Weighted clusters for the spin-1/2 ring-exchange model on a six-coordinated trigonal net, J = (0.4, 0.5, 1), K = 0.2

Spins 1/2 sit on an infinite six-coordinated trigonal net. Its 3D cell has six sites (A1 to A6), and A5(0,−1,0) is A5 shifted by (0,−1,0) cells. Each cell's 18 bonds form three symmetry classes:
class 1, J₁ = 0.4: A1–A5, A1–A6, A2–A3, A2–A4, A3–A4, A5–A6 (making triangles)
class 2, J₂ = 0.5: A1–A5(0,−1,0), A1–A6(1,−1,1), A2–A3(0,0,1), A2–A4(1,−1,1), A3–A4(0,−1,0), A5–A6(0,0,1) (making chains)
class 3, J₃ = 1: A1–A2, A1–A2(−1,0,0), A3–A6, A3–A6(1,0,0), A4–A5, A4–A5(1,0,0) (making chains)
H = Σ J Sᵢ·Sⱼ + K Σ R counts each bond once, with K = 0.2 and ħ = 1. Each cell has a term R on the rings A1–A2(−1,0,0)–A3(−1,0,0)–A6, A1–A2(−1,0,0)–A4(−1,0,0)–A5, A1–A2–A3–A6, A1–A2–A4–A5, A3–A4–A5–A6 and A3–A4–A5(1,0,0)–A6(1,0,0). It is the cyclic permutation of the four spins plus its inverse. Bound the ground-state energy per site, e.

Bounds are rounded outwards (lower ones down, upper ones up). Unless stated otherwise, gaps and percentages come from the printed numbers.

Let c₁, c₂, c₃ be the means of ⟨S·S⟩ over each class and r that of ⟨R⟩ over the rings. Then e = 0.4 c₁ + 0.5 c₂ + c₃ + 0.2 r. One bond has S·S = −3/4, 1/4 at total spin 0, 1, with levels −0.3, 0.1 in class 1; −0.375, 0.125 in class 2; −0.75, 0.25 in class 3. R lies between −2 and 2. Term by term, e ≥ −0.3 − 0.375 − 0.75 − 0.4 = −1.8250.

Any state bounds e from above. These repeat a unit along the given cell vectors, perhaps with commuting or disjoint gates on top, so that interval arithmetic can evaluate them on the infinite lattice.
optimized unit | repeated by | e ≤
six unentangled spins | (1,0,0) (0,1,0) (0,0,1) | −0.3625 + 10⁻⁶
one 16-site and one 8-site cluster | (2,−1,2) (1,0,−1) (0,1,0) | −0.4624
one 16-site and one 8-site cluster joined by six 4-site gates | (2,−1,0) (1,0,1) (1,−2,1) | −0.4799

For Anderson's cluster bound, spread one cell's total couplings, 2.4 for c₁, 3 for c₂, 6 for c₃ and 1.2 for r, over the matching terms in a cluster, to make an operator W. Averaged over its symmetry copies, ⟨W⟩ = 6e in the ground state, so e ≥ λ/6 for its lowest eigenvalue λ. The weights can be tuned, and other terms added with weights that cancel over equivalent places, since neither changes that average. These are six of 47 clusters tried with tuned weights, each the best trade-off of bound and simplicity in its size range, except III, picked as a weaker contrast:
I, a square with three of its 14 neighbours: A1, A2, A3, A6, A4, A5, A6(1,−1,1)
II, A1 with five of its six neighbours and three further sites: A1, A6, A5, A2(−1,0,0), A2, A5(0,−1,0), A3, A4, A4(0,−1,0)
III, a class-1 triangle with six of its twelve neighbours: A1, A5, A6, A2, A3, A4, A1(0,1,0), A5(0,0,−1), A6(1,−1,1)
IV, A1 with its six neighbours and four further sites: A1, A6, A5, A2(−1,0,0), A2, A5(0,−1,0), A6(1,−1,1), A3, A4, A3(−1,0,0), A4(0,−1,0)
V, A1 with its six neighbours and six further sites: A1, A6, A5, A2(−1,0,0), A2, A5(0,−1,0), A6(1,−1,1), A3, A4, A3(−1,0,0), A4(−1,0,0), A4(0,−1,0), A4(−1,−1,0)
VI, A1 with its six neighbours and seven further sites: A1, A6, A5, A2(−1,0,0), A2, A5(0,−1,0), A6(1,−1,1), A3, A4, A3(−1,0,0), A4(−1,0,0), A4(0,−1,0), A5(1,−1,0), A4(−1,−1,0)

The table has certified lower bounds on e, with the number of free weights in brackets. The gap is from a row's best bound to the best trial state's energy, relative to 0.5299, that state's depth below the infinite-temperature energy 0.05.
cluster | sites | bonds by class | equal weights | tuned weights | added pair terms | added four-site terms | gap | seconds
I | 7 | 6+1+3 | −0.9122 | −0.7912 (9) | −0.7909 (13) | −0.7865 (43) | 58% | 0.2
II | 9 | 6+2+5 | −0.7924 | −0.7042 (12) | −0.6937 (21) | −0.6814 (66) | 38% | 1
III | 9 | 6+3+3 | −0.7893 | −0.7817 (1) | none free | none free | 57% | <0.1
IV | 11 | 7+3+6 | −0.7541 | −0.6602 (16) | −0.6257 (35) | not run | 28% | 1
V | 13 | 9+4+8 | −0.7047 | −0.6328 (23) | −0.6130 (54) | not run | 25% | 8
VI | 14 | 9+5+9 | −0.7051 | −0.6317 (25) | −0.6114 (64) | not run | 25% | 15
On VI, tuned weights close 33% of the gap from −0.7051 and added pair terms 9.0%.

Number the sites of II from 1 to 9. Each row's terms share its weight evenly.
for | terms | equal weight | mean in a ground state of that W | tuned weight
c₁ | 1–2 | 0.4 | −0.082 | 0.94
c₁ | 1–3 | 0.4 | −0.092 | 0.45
c₁ | 2–3 | 0.4 | −0.384 | 0.18
c₁ | 5–7 | 0.4 | −0.138 | 0.53
c₁ | 5–8 | 0.4 | −0.374 | 0.06
c₁ | 7–8 | 0.4 | −0.096 | 0.24
c₂ | 1–6 | 1.5 | −0.426 | 1.88
c₂ | 7–9 | 1.5 | −0.515 | 1.12
c₃ | 1–4 | 1.2 | −0.467 | 0.98
c₃ | 1–5 | 1.2 | −0.017 | 2.12
c₃ | 2–7 | 1.2 | −0.063 | 1.5
c₃ | 3–8 | 1.2 | −0.427 | 0.55
c₃ | 6–9 | 1.2 | −0.368 | 0.85
r | 1–5–7–2 | 0.4 | −0.767 | 0.59
r | 1–5–8–3 | 0.4 | −1.026 | 0.37
r | 7–8–3–2 | 0.4 | −1.370 | 0.24
Equal weights let c₃ be −0.467 on 1–4 but −0.017 on the equivalent 1–5. Tuning gives these two terms the weights 0.98 and 2.1, and both means become −0.279 in a mixture of the tuned W's lowest states. For total Sᶻ = 1/2, 3/2, 5/2, 7/2, 9/2, W's lowest levels are −4.2256, −4.2256, −3.7876, −1.7496, 5.2500. With these rounded weights, interval Cholesky factorization proves W ≥ −4.2256, so e ≥ −0.7043. The table's −0.7042 comes from a separate certificate, with the weights tuned to seven decimals.

That optimum still tells apart operators that the lattice makes equivalent. Added terms equalize the sets (a), (b) and (c) in turn, each the best of up to four tried, using seven of the nine further free weights.
set | added terms | mean just before its turn | weight
(a) | S·S on 2–9 | 0.072 | −0.575
(a) | S·S on 4–6 | 0.203 | 0.575
(b) | S·S on 1–8 | 0.063 | −0.103
(b) | S·S on 2–4 | 0.144 | 0.194
(b) | S·S on 2–5 | 0.104 | 0.135
(b) | S·S on 3–7 | 0.040 | −0.226
(c) | S·S on 1–7 | 0.037 | −0.033
(c) | S·S on 2–8 | 0.039 | −0.024
(c) | S·S on 3–4 | 0.069 | 0.074
(c) | S·S on 3–5 | 0.032 | −0.017
The 16 earlier weights are now 1.275, 0.605, −0.013, 0.446, −0.062, 0.149, 2.181, 0.819, 1.424, 2.301, 1.084, 0.505, 0.686, 0.551, 0.399, 0.25. With this rounding, W ≥ −4.1656, so e ≥ −0.6943, a gain of 0.01. With unrounded weights, the three steps bring 73%, 25% and 2% of the gain. The table's −0.6937 comes from a separate certificate, with all 21 free weights tuned to seven decimals.

The best lower bound is the table's entry for VI with added pair terms, whose certificate isn't printed. So −0.6114 ≤ e ≤ −0.4799, which is 0.1174 to 0.2489 below the unentangled state's −0.3625. Diagonalizing 18 sites with periods (1,1,−1) (1,0,1) (1,−1,0) gives an uncertified −0.5426.
uncertified mean | optimum of cluster VI | best trial state | difference × coefficient in e
c₁ | −0.1195 | −0.0875 | 0.0128
c₂ | −0.2162 | −0.0869 | 0.0647
c₃ | −0.3049 | −0.3803 | −0.0754
r | −0.7525 | −0.1061 | 0.1293
The last column adds up to 0.1314, which differs from cluster VI's gap of 0.1315 owing to rounding.

Retuning cluster V, without added terms, at other values of K gives these bounds, beside its uncertified means:
K | e ≥ | c₁ | c₂ | c₃ | r
−0.4 | −0.8732 | −0.18 | −0.17 | −0.38 | 0.83
−0.2 | −0.7184 | −0.17 | −0.19 | −0.42 | 0.69
0 | −0.6132 | −0.14 | −0.24 | −0.44 | 0.30
0.4 | −0.7974 | −0.13 | −0.23 | −0.27 | −0.90
0.6 | −0.9835 | −0.13 | −0.20 | −0.26 | −0.95
1 | −1.3733 | −0.13 | −0.18 | −0.24 | −0.99
Used as a trial state at another K, the original ground state has energy e + (r)(K − 0.2), which can't be below that row's bound. Since e ≤ −0.4799, K = 1 gives r ≥ (−1.3733 + 0.4799)/0.8 ≥ −1.117 and K = −0.2 gives r ≤ (−0.7184 + 0.4799)/(−0.4) ≤ 0.597.